3-state Potts model on the square lattice, with J₁ and J₄

The infinite square lattice consists of the integer points (x, y), with metric R² = x² + y². Each site has one of 3 colours s, and H = Σ J δ(sᵢ, sⱼ), counting each pair once, with couplings labelled by symmetry class.

class | R² | example | pairs per site
1 | 1 | (0,0) to (1,0) | 2
4 | 5 | (0,0) to (2,1) | 4

Bound the ground-state energy per site, E₀, for (J₁, J₄) = (1, −1) and (−3, 1).

With spatial averages P = ⟨δ(sᵢ, sⱼ)⟩, the energy per site is E = 2J₁P₁ + 4J₄P₄. An inequality that holds in every state of a small cluster can be averaged over all the cluster's symmetry images. That makes it a linear constraint on these moments in any configuration, periodic or not. Below, a, b, c, … are the values on a cluster's sites, in order, and brackets give the classes of their pairs. Each step adds a constraint that the last optimum violates, and minimizes E again. The steps were picked from a wider search, with the final certificate known.

For (1, −1), E = 2P₁ − 4P₄. Term by term, E ≥ −4 at the moments (P₁, P₄) = (0, 1).
On the 4-site cluster a (0,1), b (2,0), c (1,2), d (0,0) [da in class 1; ab, bc, cd in 4], one of a = b, b = c, c = d, d ≠ a must fail. Their failure rates obey 3(1 − P₄) + (P₁) ≥ 1, or L₁ = 2 + P₁ − 3P₄ ≥ 0. It was −1 at the last optimum; now linear programming gives E ≥ −8/3 at (0, 2/3).
On the 4-site cluster a (−1,−1), b (0,0), c (1,0), d (0,1) [bc, bd in 1; ab, cd in a further class 2, with R² = 2; ac, ad in 4], weights −1, 1, 1, 1 give ⟨Σ N²⟩ = 4 + 4P₁ − 4P₄ ≥ 1+1, or L₂ = 1 + 2P₁ − 2P₄ ≥ 0. Here N is the total weight of the sites of one colour, and 3 integers with a given sum have the least Σ N² when as equal as possible. It was −1/3; now E ≥ −5/2 at (1/4, 3/4).
The certificate is E + 5/2 = L₁ + (1/2)L₂, in which no term is negative. From above, a search of periodic cells suggests colour 1 where 2x + y ≡ 0, 1 mod 4; otherwise colour 2 (4-site cell). Per cell 2 of 8 and 12 of 16 pairs are alike, which matches the optimum, so E₀ = −5/2.
Relative to the ordering energy (a uniformly random configuration’s energy minus this one’s), −2/3 + 5/2 = 11/6, the gap went 82%, 9.1%, 0, and dropping one constraint reopens it to 27% (L₁) or 9.1% (L₂). For general couplings the multipliers are −J₁ − 2J₄ on L₁ and (3J₁ + 2J₄)/2 on L₂. Varying J₄ alone, the proof holds for −3/2 ≤ J₄ ≤ −1/2. Below −3/2 the structure is beaten by colour 1 everywhere, with moments (1, 1). Above −1/2 it is beaten by colour 1 where x − y ≡ 0 mod 3; colour 2 for 1; otherwise colour 3 (3-site cell), with moments (0, 1/2).

For (−3, 1), E = −6P₁ + 4P₄. With L₁ and L₂, E ≥ −6 at (1, 0).
On the sites of L₂, weights 1, −1, 1, 1 give ⟨Σ N²⟩ = 4 − 4P₁ + 4P₄ ≥ 1+1, or L₃ = 1 − 2P₁ + 2P₄ ≥ 0. It was −1; now E ≥ −4 at (1, 1/2).
On the parallelogram a (1,1), b (0,1), c (0,0), d (−1,0) [ab, bc, cd in 1; da in 4], one of a = b, b = c, c = d, d ≠ a must fail. Their failure rates obey 3(1 − P₁) + (P₄) ≥ 1, or L₄ = 2 − 3P₁ + P₄ ≥ 0. It was −1/2; now E ≥ −7/2 at (3/4, 1/4).
The certificate is E + 7/2 = (3/2)L₃ + L₄. Take colour 1 where y ≡ 0, 1 mod 4; otherwise colour 2 (4-site cell). Per cell 6 of 8 and 4 of 16 pairs are alike, which matches the optimum, so E₀ = −7/2.
Relative to the ordering energy, −2/3 + 7/2 = 17/6, the gap went 88%, 18%, 0, and dropping one constraint reopens it to 18% (L₃) or 18% (L₄). For general couplings the multipliers are (J₁ + 6J₄)/2 on L₃ and −J₁ − 2J₄ on L₄. Varying J₄ alone, the proof holds for 1/2 ≤ J₄ ≤ 3/2. Below 1/2 the structure is beaten by colour 1 everywhere, with moments (1, 1). Above 3/2 it is beaten by colour 1 where y ≡ 0 mod 3; colour 2 for 1; otherwise colour 3 (3-site cell), with moments (1/2, 0).

The searches whose results were kept took under 0.01 s, with candidate clusters and inequalities already listed.